At which order in the interaction does each density-matrix bound fail? 6-cyanofulvene (C₇H₅N), (6e, 6o)

The model geometry is planar Cs, with these bond lengths in Å: C1–C2 1.34; C1–C5 1.46; C2–C3 1.46; C3–C4 1.34; C4–C5 1.46; C5–C6 1.35; C6–C7 1.40; C7–N 1.15; C1–H1 1.07; C2–H2 1.07; C3–H3 1.07; C4–H4 1.07; C6–H5 1.09. Angles: C6–C7–N 180°, C4–C5–C1 106°, C6–C5–C1 127°, C2–C1–C5 108°, C7–C6–C5 123°, H1–C1–C5 124°, H4–C4–C5 124°, H5–C6–C5 121°, H2–C2–C1 127°, H3–C3–C4 127°. Dihedral: C7–C6–C5–C1 0°. H is the Coulomb Hamiltonian of 6 electrons in the 6 active orbitals of a ¹A′ CASSCF/6-31G solution, with 24 inner orbitals (21 a′, 3 a″) kept full. The orbitals listed are the canonical Hartree–Fock orbitals of this H. This finite model is defined by its integrals in double precision, and its lower bounds say nothing about the continuum.

Orbitals (Cs labels; main atomic weights):
1 (a′): σ(C1–C2, C2–C3); C2 2s 27%, C1 2p 25%, C2 2p 20%
2 (a′): σ(C1–C2, C2–C3); C2 2p 48%, C3 2p 25%
3 (a″): π(C1–C2); C1 2p 49%, C2 2p 46%
4 (a″): π*(C1–C2); C2 2p 49%, C1 2p 44%
5 (a′): σ*(C2–C3); C3 2p 30%, C2 2p 29%, C2 2s 19%
6 (a′): σ*(C1–C2); C2 2p 29%, C1 2p 27%, C1 2s 22%

The determinant Φ with occupations |222000⟩ lies at −322.2439 hartree. E is H's lowest singlet eigenvalue, in millihartree (mEh) from there, and −E will be called the correlation energy. Now let F be Φ's Fock operator and H(λ) = F + λ(H − F), with integrals again in double precision. E(λ) is its lowest singlet eigenvalue minus ⟨Φ|H(λ)|Φ⟩. How do the lower bounds on E(λ)/λ² depend on λ?

Energy bounds are rounded outwards (lower ones down, upper ones up). The gaps and percentages that follow come from the printed numbers.

⟨H⟩ is linear in the one- and two-electron density matrices (the moments), so its minimum under conditions that every state obeys is a lower bound, here certified in interval arithmetic. The minimizing moments are called the optimum. With annihilators a, occupations n = a†a and their total N, ⟨B†B⟩ ≥ 0 for any linear combination B of monomials aa (D), a†a† (Q) or a†a (G). For aaa (T1) or a†aa (T2), the three-electron terms cancel in ⟨B†B + BB†⟩ ≥ 0. The moments are spin-invariant, and obey the sum rules ⟨X(N − 6)⟩ = ⟨XS_z⟩ = 0 for X = 1 or a†a.

The orbital energies are −871, −638, −390, 241, 734, 893 mEh. As λ → 0, E/λ² tends to the MP2 energy. In it, moving electrons i,j → a,b gives −c(x² + y² − xy)/Δ, with the repulsion integrals x = (i,a|j,b) and y = (i,b|j,a), the rise Δ in orbital energies, and c = 1, 2 or 4 orderings of the indices. The largest terms are:
3,3 → 4,4: (3,4|3,4) = 139, so −139²/1262 = −15.3
2,3 → 4,6: (2,4|3,6) = 10 and (2,6|3,4) = 78, so −4×(10² + 78² − 10×78)/2162 = −10.0
1,3 → 4,6: (1,4|3,6) = −21 and (1,6|3,4) = −82, so −4×(21² + 82² − 21×82)/2395 = −9.1
2,2 → 5,5: (2,5|2,5) = 108, so −108²/2744 = −4.3
1,2 → 5,5: (1,5|2,5) = 69, so −2×69²/2977 = −3.2
1,2 → 6,6: (1,6|2,6) = −68, so −2×68²/3295 = −2.8
1,1 → 6,6: (1,6|1,6) = 91, so −91²/3528 = −2.3
From unrounded integrals, all terms add up to −57.14 (uncertified).

Bounds on E/λ², from above by the numerically exact full-CI state Ψ, with each gap as a share of that correlation energy. Pauli caps each spin orbital at one electron, and – was not solved.
λ | weight of Φ | upper | D+Pauli | DQ | DG | DQG | DQG+T1 | DQG+T1+T2
1/32 | 0.99997 | −57.4976 | −23205 (40258%) | −206.5 (259%) | −61.20 (6.4%) | −59.310 (3.2%) | −57.6810 (0.32%) | –
1/16 | 0.99989 | −57.8582 | −11818 (20326%) | −207.8 (259%) | −61.61 (6.5%) | −59.700 (3.2%) | −58.0424 (0.32%) | –
1/8 | 0.9995 | −58.5991 | −6131 (10363%) | −210.5 (259%) | −62.46 (6.6%) | −60.510 (3.3%) | −58.7889 (0.32%) | −58.5996 (0.00085%)
1/4 | 0.9980 | −60.1674 | −3300 (5385%) | −216.3 (259%) | −64.28 (6.8%) | −62.27 (3.5%) | −60.385 (0.36%) | −60.1703 (0.0048%)
1/2 | 0.9908 | −63.7223 | −1901 (2883%) | −230.7 (262%) | −68.50 (7.5%) | −66.36 (4.1%) | −64.076 (0.56%) | −63.7413 (0.030%)
1 | 0.948 | −73.4826 | −1233 (1578%) | −269.9 (267%) | −80.41 (9.4%) | −78.09 (6.3%) | −74.506 (1.4%) | −73.6243 (0.19%)
2 | 0.376 | −128.422 | −878 (584%) | −577 (349%) | −139.03 (8.3%) | −136.03 (5.9%) | −130.59 (1.7%) | −128.815 (0.31%)
−1/2 | 0.9942 | −52.1812 | −2216 (4147%) | −189.4 (263%) | −55.33 (6.0%) | −53.829 (3.2%) | −52.495 (0.60%) | −52.1853 (0.0079%)
−1 | 0.980 | −48.1976 | −1293 (2583%) | −178.5 (270%) | −51.19 (6.2%) | −49.944 (3.6%) | −48.797 (1.2%) | −48.2164 (0.039%)
seconds at λ = 1 | – | – | 0.06 | 0.09 | 0.1 | 0.2 | 0.3 | 1.2

If a gap in E goes as λᵖ, then doubling λ multiplies the gap in E/λ² by 2ᵖ⁻².
conditions | λ | p
D+Pauli | 1/32 to 1/16 | 2 + log₂(11760.1418/23147.5024) = 1.0
DQ | 1/32 to 1/16 | 2 + log₂(149.9418/149.0024) = 2.0
DG | 1/32 to 1/16 | 2 + log₂(3.7518/3.7024) = 2.0
DQG | 1/32 to 1/16 | 2 + log₂(1.8418/1.8124) = 2.0
DQG+T1 | 1/32 to 1/16 | 2 + log₂(0.1842/0.1834) = 2.0
DQG+T1+T2 | 1/4 to 1/2 | 2 + log₂(0.0190/0.0029) = 4.7
To judge by these couplings: D+Pauli fails already at first order; DQ, DG, DQG and DQG+T1 get the second-order (MP2) term wrong; DQG+T1+T2 has an error that falls much faster than λ².

An eigenvalue is the least value of a condition's mean square over B with coefficients of norm 1. These are uncertified, like the moments below (– if above −10⁻⁵).
λ | 1/8 | 1/4 | 1/2 | 1 | 2 | −1/2 | −1
G at the DQ optimum | −0.0097 | −0.041 | −0.17 | −0.66 | −2.0 | −0.10 | −0.29
T1 at the DQG optimum | −0.00003 | −0.00016 | −0.00069 | −0.0032 | −0.033 | −0.00034 | −0.0010
T2 at the DQG optimum | −0.00005 | −0.00021 | −0.00091 | −0.0052 | −0.052 | −0.00065 | −0.0018

At λ = 1/4, the DQ optimum violates G, for example on orbital 5 [σ*(C2–C3)]. For B = a†₅↑a₅↓, B†B = (1−n₅↑)n₅↓ = n₅↓ − n₅↑n₅↓ has the mean 0.0001 in Ψ, but −0.0013 in that optimum.

At λ = 1/4, the DQG optimum violates T1, for example on orbitals 1, 2 [σ(C1–C2, C2–C3)], 5 [σ*(C2–C3)] and 6 [σ*(C1–C2)]. Take B₁ = a₆↑a₂↓a₂↑ and B₂ = a₅↓a₂↑a₁↑ (braces are anticommutators).
rounded mean of | Ψ | DQG
{B₁†, B₁} = n₂↑n₂↓n₆↑ + (1−n₂↑)(1−n₂↓)(1−n₆↑) = 1 − n₂↑ − n₂↓ − n₆↑ + n₂↑n₂↓ + n₂↑n₆↑ + n₂↓n₆↑ | 0.000310 | 0.000293
{B₂†, B₂} = n₁↑n₂↑n₅↓ + (1−n₁↑)(1−n₂↑)(1−n₅↓) | 0.000062 | 0.000004
{B₁†, B₂} = −[n₂↑ + (1−n₂↑)]a†₂↓a†₆↑a₅↓a₁↑ = −a†₂↓a†₆↑a₅↓a₁↑ | 0.000097 | 0.000116
In the last column the cross term's size exceeds the Cauchy–Schwarz limit √(0.000293×0.000004) = 0.000034. For B = B₁ − 2B₂, ⟨B†B + BB†⟩ = 0.000293 + 4×0.000004 − 4×0.000116 = −0.000155, against 0.000170 in Ψ.

At λ = 1/4, the DQG optimum violates T2, for example on orbitals 1 [σ(C1–C2, C2–C3)], 3 [π(C1–C2)], 4 [π*(C1–C2)], 5 [σ*(C2–C3)] and 6 [σ*(C1–C2)]. Take B₁ = a†₅↓a₄↑a₁↑, B₂ = a†₅↓a₆↑a₃↑ and B₃ = a†₅↓a₅↑a₃↑.
rounded mean of | Ψ | DQG
{B₁†, B₁} = n₁↑n₄↑(1−n₅↓) + (1−n₁↑)(1−n₄↑)n₅↓ = n₅↓ + n₁↑n₄↑ − n₁↑n₅↓ − n₄↑n₅↓ | 0.001231 | 0.001204
{B₂†, B₂} = n₃↑(1−n₅↓)n₆↑ + (1−n₃↑)n₅↓(1−n₆↑) | 0.000356 | 0.000282
{B₃†, B₃} = n₃↑n₅↑(1−n₅↓) + (1−n₃↑)(1−n₅↑)n₅↓ | 0.000088 | 0.000048
{B₁†, B₂} = [(1−n₅↓) + n₅↓]a†₁↑a†₄↑a₆↑a₃↑ = a†₁↑a†₄↑a₆↑a₃↑ | 0.000403 | 0.000410
{B₁†, B₃} = [(1−n₅↓) + n₅↓]a†₁↑a†₄↑a₅↑a₃↑ = a†₁↑a†₄↑a₅↑a₃↑ | 0.000227 | 0.000238
{B₂†, B₃} = [n₃↑(1−n₅↓) − (1−n₃↑)n₅↓]a†₆↑a₅↑ = (n₃↑ − n₅↓)a†₆↑a₅↑ | 0.000000 | −0.000024
For B = B₁ − B₂ − 2B₃, the last column gives ⟨B†B + BB†⟩ = 0.001204 + 0.000282 + 4×0.000048 − 2×0.000410 − 4×0.000238 − 4×0.000024 = −0.000190, against 0.000225 in Ψ.

At λ = 2, the DQ optimum violates G, for example on orbitals 1, 2 [σ(C1–C2, C2–C3)], 3 [π(C1–C2)] and 4 [π*(C1–C2)]. Take B₁ = a†₂↓a₄↓ and B₂ = a†₁↑a₃↑.
rounded mean of | Ψ | DQ
B₁†B₁ = (1−n₂↓)n₄↓ = n₄↓ − n₂↓n₄↓ | 0.063 | 0.078
B₂†B₂ = (1−n₁↑)n₃↑ = n₃↑ − n₁↑n₃↑ | 0.064 | −0.027
B₁†B₂ = a†₄↓a₂↓a†₁↑a₃↑ = −a†₁↑a†₄↓a₃↑a₂↓ | −0.001 | −0.487
The last column's −0.027 for B₂ is already impossible, and the cross term makes it worse. For B = B₁ + B₂, ⟨B†B⟩ = 0.078 − 0.027 − 2×0.487 = −0.923, against 0.125 in Ψ.

At λ = −1, the DG optimum violates Q, for example on orbitals 1 [σ(C1–C2, C2–C3)], 3 [π(C1–C2)] and 4 [π*(C1–C2)]. Take B₁ = a†₄↑a†₄↓, B₂ = a†₃↑a†₃↓ and B₃ = a†₁↑a†₁↓.
rounded mean of | Ψ | DG
B₁†B₁ = (1−n₄↑)(1−n₄↓) = 1 − n₄↑ − n₄↓ + n₄↑n₄↓ | 0.9847 | 0.9846
B₂†B₂ = (1−n₃↑)(1−n₃↓) = 1 − n₃↑ − n₃↓ + n₃↑n₃↓ | 0.0070 | 0.0076
B₃†B₃ = (1−n₁↑)(1−n₁↓) = 1 − n₁↑ − n₁↓ + n₁↑n₁↓ | 0.0011 | 0.0015
B₁†B₂ = a₄↓a₄↑a†₃↑a†₃↓ = a†₃↑a†₃↓a₄↓a₄↑ | 0.0821 | 0.0864
B₁†B₃ = a₄↓a₄↑a†₁↑a†₁↓ = a†₁↑a†₁↓a₄↓a₄↑ | 0.0096 | 0.0199
B₂†B₃ = a₃↓a₃↑a†₁↑a†₁↓ = a†₁↑a†₁↓a₃↓a₃↑ | 0.0011 | −0.0002
For B = B₁ − 8B₂ − 6B₃, the last column gives ⟨B†B⟩ = 0.9846 + 64×0.0076 + 36×0.0015 − 16×0.0864 − 12×0.0199 − 96×0.0002 = −0.1154, against 0.1491 in Ψ.

The DQ gap is 28 times the DG gap with repulsion (λ = 1), and 44 times it with attraction (λ = −1).